Electrons at fillings 1/4, 4/11 and 4/7 of the lowest Landau level, with Yukawa repulsion

Spin-polarized electrons on the infinite plane are confined to the lowest Landau level, with ν particles per flux quantum. Lengths are in magnetic lengths ℓ, and energies in e²/ℓ. The pair potential is v(r) = exp(−0.4r)/r, with transform v̂(k) = 2π/√(k² + 0.16). We bound ε, the least interaction energy per particle less the uniform mean field, in this projected model.

Bounds are rounded outwards: lower ones and their terms down, and upper ones (the trial states' energies) up. Gaps and percentages come from the printed numbers.

The guiding centres Rⱼ have a structure factor s = ⟨|Σⱼ exp(ik·Rⱼ)|²⟩/N ≥ 0, averaged over angles and without the mean density's peak. Write x = k² and [f] = ∫s f exp(−x/2) dx. A particle has on average aₘ = 2ν − 2(−1)ᵐ + [Lₘ] ≥ 0 partners of relative angular momentum m, with Laguerre's Lₘ(x). The statistics make aₘ = 0 for even m. Pairs of holes can't be negative in number either, so aₘ ≥ 8 − 4/ν for odd m. With U = v̂/(4π), ε = ε₀ + [U]/2, where ε₀ = −½∫U exp(−x/2) dx = −0.46784, rounded down. Since s ≥ 0, any W ≤ U has [W] ≤ [U]. A certificate is a W whose moment the constraints bound from below. Interval arithmetic proves each inequality for all x > 0.

Those are the pair constraints. For three-fermion operators O, ⟨O†O + OO†⟩ ≥ 0 gives matrix conditions on the same unknowns. T2 is for a pair with odd m and a hole with angular momentum j about it, up to some m + j. Its diagonal is aₘ/4 + [ψ] ≥ 1, where ψ = 2(i!/(i + l)!) xˡ Lᵢ⁽ˡ⁾(x)² exp(−x/2), i = min(m, j) and l = |m − j|. T1 is for three particles, up to some total angular momentum, and starts with 3a₁ + a₃ ≥ 16 − 16/(3ν).

ν = 1/4. Use T2 for m = 1 and j = 2, with ψ = x(2 − x)² exp(−x/2).
W = 0.438L₀ + 0.082L₁ + 0.016L₂ + 0.002L₃ + 0.012ψ = 0.538 − 0.12x + 0.022x²/2 − 0.002x³/6 + 0.012ψ ≤ U

x | 0.5 | 1 | 2 | 4 | 7.2 | 11.8 | 15
U | 0.6155 | 0.4642 | 0.3402 | 0.2451 | 0.1843 | 0.1446 | 0.1284
W | 0.4912 | 0.4359 | 0.3393 | 0.2387 | 0.1837 | 0.1432 | 0.1048

So [W] = 0.752 − 1.076ν + 0.079a₁ + 0.002a₃ + 0.012(a₁/4 + [ψ] − 1), and ε ≥ −0.46784 + 0.24150 = −0.22634.

ν = 4/11. Use T2 for m = 1 and j = 2, with ψ = x(2 − x)² exp(−x/2). The optimum with pair constraints alone violates it, with a₁/4 + [ψ] = 0.971.
W = 0.425L₀ + 0.073L₁ + 0.014L₂ + 0.002L₃ + 0.008ψ = 0.514 − 0.107x + 0.02x²/2 − 0.002x³/6 + 0.008ψ ≤ U

x | 0.5 | 1 | 2.6 | 4 | 6.9 | 10.5 | 15
U | 0.6155 | 0.4642 | 0.3010 | 0.2451 | 0.1882 | 0.1531 | 0.1284
W | 0.4700 | 0.4215 | 0.2996 | 0.2420 | 0.1844 | 0.1390 | 0.0452

So [W] ≥ 0.36484 + 0.065a₁ + 0.008(a₁/4 + [ψ] − 1) + 0.002(3a₁ + a₃ − 4/3), and ε ≥ −0.46784 + 0.18242 = −0.28542.

ν = 4/7.
W = 0.4232L₀ + 0.0692L₁ + 0.017L₂ + 0.0048L₃ = 0.5142 − 0.1176x + 0.0314x²/2 − 0.0048x³/6 ≤ U

x | 0.5 | 1 | 2 | 2.9 | 4 | 6.4 | 10 | 15
U | 0.6155 | 0.4642 | 0.3402 | 0.2858 | 0.2451 | 0.1952 | 0.1569 | 0.1284
W | 0.4592 | 0.4115 | 0.3354 | 0.2857 | 0.2438 | 0.1949 | 0.1082 | −0.4173

So [W] ≥ 0.23154 + 0.0548(a₁ − 1) + 0.0048(3a₁ + a₃ − 20/3), and ε ≥ −0.46784 + 0.11577 = −0.35207.

Upper bounds come from Hartree–Fock states. Uniform occupation gives νε₀, and each density wave adds its direct energy less its exchange. Laughlin's 1/p state has aₘ = 0 for m < p, so its energy is at most the largest that the constraints then allow.

State | ν = 1/4 | ν = 4/11 | ν = 4/7
uniform occupation | −0.1169 | −0.1701 | −0.2673
stripes | −0.1873 (period 4.5) | −0.2394 (period 4.1) | −0.3159 (period 4)
triangular Wigner crystal | −0.2090 | −0.2551 | −0.3240 (of holes)
triangular crystal of 2-particle bubbles | −0.1581 | −0.2293 | −0.3125 (of holes)
Laughlin fluid | −0.1104 (1/3 with quasiholes) | – | –
domains of Laughlin's 1/3 and 2/3 | – | −0.2041 | −0.2705

Optimized lower bounds follow, first from the pair constraints up to a given m, and last with one group of them left out.

Constraints | ν = 1/4 | ν = 4/11 | ν = 4/7 | Time
s ≥ 0 alone | −0.4679 | −0.4679 | −0.4679 | –
m ≤ 1 | −0.2448 | −0.2928 | −0.3559 | 0.03 s
m ≤ 3 | −0.2265 | −0.2864 | −0.3544 | 0.03 s
m ≤ 5 | −0.2241 | −0.2855 | −0.3532 | 0.04 s
m ≤ 7 | −0.2241 | −0.2855 | −0.3531 | 0.07 s
m ≤ 11 | −0.2239 | −0.2847 | −0.3528 | 0.08 s
m ≤ 15 | −0.2237 | −0.2846 | −0.3528 | 0.1 s
m ≤ 19 | −0.2237 | −0.2846 | −0.3528 | 0.1 s
pairs and T1 to 15 | −0.2237 | −0.2839 | −0.3511 | 0.2 s
pairs and T2 to 4 | −0.2237 | −0.2844 | −0.3526 | 0.1 s
pairs and T2 to 10 | −0.2227 | −0.2795 | −0.3441 | 0.5 s
pairs and T1 to 15 and T2 to 16 | −0.2207 | −0.2788 | −0.3433 | 1.3 s
m ≤ 19 without the statistics' zeros | −0.2239 | −0.2861 | −0.3538 | –
m ≤ 19 without aₘ ≥ 0 | −0.2783 | −0.3070 | −0.3528 | –
m ≤ 19 without hole pairs | – | – | −0.3595 | –

With gaps relative to the best trial state's gain over uniform occupation:
At ν = 1/4, −0.2207 ≤ ε ≤ −0.2090 (13%); T1 and T2 close 20% of the gap that pairs leave.
At ν = 4/11, −0.2788 ≤ ε ≤ −0.2551 (28%); T1 and T2 close 20% of the gap that pairs leave.
At ν = 4/7, −0.3433 ≤ ε ≤ −0.3240 (34%); T1 and T2 close 33% of the gap that pairs leave.

The first amplitudes at the relaxations' optima are uncertified, and 0 means under 0.0005.

m | 1 | 3 | 5 | 7
pseudopotential Vₘ | 0.192 | 0.0704 | 0.0376 | 0.0232
ν = 1/4: aₘ with pair constraints | 0 | 0 | 0.60 | 5.27
with T1 and T2 | 0 | 0 | 2.32 | 1.02
in the best trial state | 0.06 | 0.54 | 1.42 | 1.78
ν = 4/11: aₘ with pair constraints | 0 | 1.10 | 4.73 | 0.67
with T1 and T2 | 0 | 2.13 | 2.21 | 1.18
in the best trial state | 0.41 | 1.70 | 2.13 | 1.38
ν = 4/7: aₘ with pair constraints | 1.00 | 3.17 | 3.74 | 1.00
with T1 and T2 | 1.18 | 3.29 | 2.38 | 1.66
in the best trial state | 1.56 | 2.66 | 2.56 | 1.95